Three lower bounds compared for a quadratic-plus-quartic potential in five dimensions

(a) A particle in five dimensions has H = −∇² + V with V = r⁴/4 + 2r² (ħ²/2m = 1). E₀ is its lowest energy. Bound E₀ by a solvable potential, by a factorization and by Temple's inequality.
(b) As in (a), with V = 4r⁴ + 2r².

Bounds are rounded outwards (lower ones down, upper ones up), and energy variances are rounded up. Gaps, percentages and ratios of misses come from the rounded numbers as printed.

(a) The ground state has no node, so work among radial states. Here ∇²ψ = ψ″ + 4ψ′/r, with weight r⁴.

The harmonic potential V₀ = 25r²/9 has levels eₙ = (5/3)(4n + 5). Since
  V − V₀ + 49/81 = r⁴/4 − 7r²/9 + 49/81 = (1/4)(r² − 14/9)² ≥ 0
min–max gives E₀ ≥ 25/3 − 49/81 = 626/81.

For real W(r), integrating ‖ψ′ + Wψ‖² by parts gives H = A†A + U, with A = d/dr + W and U = V + div W − W², where div W = W′ + 4W/r (it is enough to treat ψ that vanish near r = 0). As A†A ≥ 0, E₀ ≥ inf U, and a number lies under U if the difference can be written with no negative term. With W = br² + ar, U = (1/4 − b²)r⁴ − 2abr³ + (2 − a²)r² + 6br + 5a, and inf U is largest near a = 1.57 and b = 0.0978. For W = r²/12 + 19r/12,
  div W = r/2 + 95/12 and W² = r⁴/144 + 19r³/72 + 361r²/144
  U = 35r⁴/144 − 19r³/72 − 73r²/144 + r/2 + 95/12
  U − 125/16 = (r − 4/3)²(35r²/144 + 83r/216 + 739/16848) + (44/1053)(r − 19/24)² ≥ 0
so E₀ ≥ 125/16 = 7.8125.

Let E₁ be the next level in this sector. The harmonic potential V₀ = 25r²/9 has levels eₙ = (5/3)(4n + 5). Since
  V − V₀ + 5/8 = r⁴/4 − 7r²/9 + 5/8 = (1/4)(r² − 14/9)² + 13/648 ≥ 0
min–max gives E₁ ≥ 15 − 5/8 = 115/8. If E₁ ≥ ρ, then (H − E₀)(H − ρ) ≥ 0, so a state of mean energy η < ρ and variance σ² gives Temple's bounds η − σ²/(ρ − η) ≤ E₀ ≤ η.

For ψ = φ = e^(−7r²/8), (H − 35/4)ψ = (r⁴/4 − 17r²/16)φ. Averaging over the normalized φ², ⟨rⁿ⁺²⟩/⟨rⁿ⟩ = 2(n + 5)/7, so ⟨r²⟩ = 10/7, ⟨r⁴⟩ = 20/7, ⟨r⁶⟩ = 360/49 and ⟨r⁸⟩ = 7920/343. Then
  (ψ, (H − 35/4)ψ) = ⟨r⁴/4 − 17r²/16⟩ = 5/7 − 85/56 = −45/56
  ‖(H − 35/4)ψ‖² = ⟨r⁸/16 − 17r⁶/32 + 289r⁴/256⟩ = 495/343 − 765/196 + 1445/448 = 16805/21952
so η = 35/4 − 45/56 = 445/56 and σ² = 16805/21952 − (45/56)² < 0.12. Thus E₀ ≥ 445/56 − 0.12/(115/8 − 445/56) > 7.9277.

So 7.9277 ≤ E₀ ≤ 7.9465, a gap of 0.24% of the zero-point energy. Numerically (uncertified) E₀ ≈ 7.93834. On the same scale the lower bounds 7.7283, 7.8125 and 7.9277 miss it by 2.6%, 1.6% and 0.13%, and the upper by 0.10%. Here Temple's inequality comes 0.12584/0.01064 ≈ 12 times closer than the factorization.

(b) The harmonic potential V₀ = 9r² has levels eₙ = 3(4n + 5). Since
  V − V₀ + 49/16 = 4r⁴ − 7r² + 49/16 = 4(r² − 7/8)² ≥ 0
min–max gives E₀ ≥ 15 − 49/16 = 191/16.

With W = br² + ar, U = (4 − b²)r⁴ − 2abr³ + (2 − a²)r² + 6br + 5a, and inf U is largest near a = 2.50 and b = 0.630. For W = 5r²/8 + 5r/2,
  div W = 15r/4 + 25/2 and W² = 25r⁴/64 + 25r³/8 + 25r²/4
  U = 231r⁴/64 − 25r³/8 − 17r²/4 + 15r/4 + 25/2
  U − 62/5 = r(r − 1)²(231r/64 + 131/32) + (21/64)(r − 11/21)² + 67/6720 ≥ 0
so E₀ ≥ 62/5 = 12.4.

The harmonic potential V₀ = 49r²/4 has levels eₙ = (7/2)(4n + 5). Since
  V − V₀ + 53/8 = 4r⁴ − 41r²/4 + 53/8 = 4(r² − 41/32)² + 15/256 ≥ 0
min–max gives E₁ ≥ 63/2 − 53/8 = 199/8.

For ψ = φ = e^(−7r²/4), (H − 35/2)ψ = (4r⁴ − 41r²/4)φ. Averaging over the normalized φ², ⟨rⁿ⁺²⟩/⟨rⁿ⟩ = (n + 5)/7, so ⟨r²⟩ = 5/7, ⟨r⁴⟩ = 5/7, ⟨r⁶⟩ = 45/49 and ⟨r⁸⟩ = 495/343. Then
  (ψ, (H − 35/2)ψ) = ⟨4r⁴ − 41r²/4⟩ = 20/7 − 205/28 = −125/28
  ‖(H − 35/2)ψ‖² = ⟨16r⁸ − 82r⁶ + 1681r⁴/16⟩ = 7920/343 − 3690/49 + 8405/112 = 125285/5488
so η = 35/2 − 125/28 = 365/28 and σ² = 125285/5488 − (125/28)² = 7955/2744. Thus E₀ ≥ 365/28 − (7955/2744)/(199/8 − 365/28) > 12.790.

So 12.790 ≤ E₀ ≤ 13.036, a gap of 1.9% of the zero-point energy. Numerically (uncertified) E₀ ≈ 12.9016. On the same scale the lower bounds 11.937, 12.400 and 12.790 miss it by 7.5%, 3.9% and 0.87%, and the upper by 1.0%. Here Temple's inequality comes 0.5016/0.1116 ≈ 4.5 times closer than the factorization.